An electron in a layer with a magnetic field and a Neumann wall: Temple and Lehmann bounds

In effective atomic units, H = −½ d²/dz² + 0.125(z − 0.5)² acts in the 1D continuum region 0 < z < 2, with ∂ψ/∂z = 0 at z = 0 and ψ = 0 at z = 2. A magnetic field B = 0.5 lies in the plane of the walls, and the momentum along them centres its parabola at z = 0.5. Enclose E, the lowest level.

Bounds, including intermediate ones, are rounded outwards (lower ones down, upper ones up). Gaps and percentages come from the printed numbers.

If E < ρ ≤ E₂, the second level, then (H − E)(H − ρ) ≥ 0. That gives Temple's E ≥ ⟨H⟩ − variance/(ρ − ⟨H⟩) whenever ⟨H⟩ < ρ. Since 0.03125 − 0.125z + 0.125z² ≥ 0, and the second level without it is at least 2.775, E₂ ≥ 2.775. Rounding down, take ρ = 2.7.

Put z = 2x and write ψ = f(x). On 0 < x < 1,
  Hf = [−4f″ + (1 − 8x + 16x²)f]/32.
The measure is dx, and f needs f′(0) = 0 and f(1) = 0. The first three basis functions are
  f₁ = 1 − x²,  Hf₁ = 9/32 − (1/4)x + (15/32)x² + (1/4)x³ − ½x⁴
  f₂ = x² − x³,  Hf₂ = −1/4 + (3/4)x + (1/32)x² − (9/32)x³ + (3/4)x⁴ − ½x⁵
  f₃ = x³ − x⁴,  Hf₃ = −(3/4)x + (3/2)x² + (1/32)x³ − (9/32)x⁴ + (3/4)x⁵ − ½x⁶
i, j | ⟨fᵢ, fⱼ⟩ | ⟨fᵢ, Hfⱼ⟩ | ⟨Hfᵢ, Hfⱼ⟩
1, 1 | 8/15 | 151/840 | 383/5040
1, 2 | 1/20 | 317/13440 | 50447/1290240
2, 2 | 1/105 | 11/630 | 79141/1182720
1, 3 | 11/420 | 83/5760 | 182177/4730880
2, 3 | 1/168 | 211/16128 | 1887173/28385280
3, 3 | 1/252 | 1649/147840 | 4840673/61501440

Alone, f₁ has ⟨H⟩ = 151/448 ≈ 0.33705 and variance 0.02888. Subtracting 0.02888/2.363 ≈ 0.01222 gives E ≥ 0.3248.
The 2×2 secular equation 1397760ε² − 4695872ε + 1399397 = 0 has roots 0.33053 and 3.0291 (rounded up), so E ≤ 0.33053. Lehmann's vector, which maximizes the Temple bound, is near
  f = 2f₁ − f₂ = 2 − 3x² + x³,
  Hf = 13/16 − (5/4)x + (29/32)x² + (25/32)x³ − (7/4)x⁴ + ½x⁵,
with ⟨H⟩ = 6473/19584 ≈ 0.330525 and variance 0.001151. Subtracting 0.001151/2.369 ≈ 0.000486 gives E ≥ 0.330039.
The 3×3 secular equation ε³ − 12.00482ε² + 29.10806ε − 8.342895 ≈ 0 has roots 0.33041, 2.8670 and 8.8075 (rounded up), so E ≤ 0.33041. Lehmann's vector is near
  f = 7f₁ − f₂ − 2f₃ = 7 − 8x² − x³ + 2x⁴,
  Hf = 71/32 − x + (1/4)x² + (63/32)x³ − (59/16)x⁴ − x⁵ + x⁶,
with ⟨H⟩ ≈ 0.3308817 and variance 0.0014576. Subtracting 0.0014576/2.3691 ≈ 0.0006153 gives E ≥ 0.330266.

More polynomials close the gap, which is given relative to Δ = E₂ − E ≈ 2.51:
functions | Ritz upper | Temple with Ritz's vector | Lehmann lower | gap/Δ | seconds
1 | 0.338 | 0.324 | 0.324 | 0.0056 | 0.001
2 | 0.33053 | 0.33002 | 0.33007 | 1.8e-4 | 0.003
3 | 0.33041 | 0.33007 | 0.33026 | 6.0e-5 | 0.004
4 | 0.3303754 | 0.3303729 | 0.3303737 | 6.8e-7 | 0.006
6 | 0.33037520674 | 0.33037520638 | 0.33037520647 | 1.1e-10 | 0.007

The lower bound that each floor gives, with three functions (the last is min Hψ/ψ for a polynomial with one node):
floor | ρ | Lehmann
potential's minimum | 2.775 | 0.330296
local energy | 2.84 | 0.330337
At ρ = 2.7, raising the lower bound from 0.33026 to 0.33037520647 closes 77% of the 3-function gap.

The lowest level of H + gz is concave in g, with slope ⟨z⟩. Local-energy bounds put it above 0.336237 at g = 0.01, above 0.324499 at g = −0.01 and below 0.330376 at g = 0. The two chords give 0.5861 ≤ ⟨z⟩ ≤ 0.5877.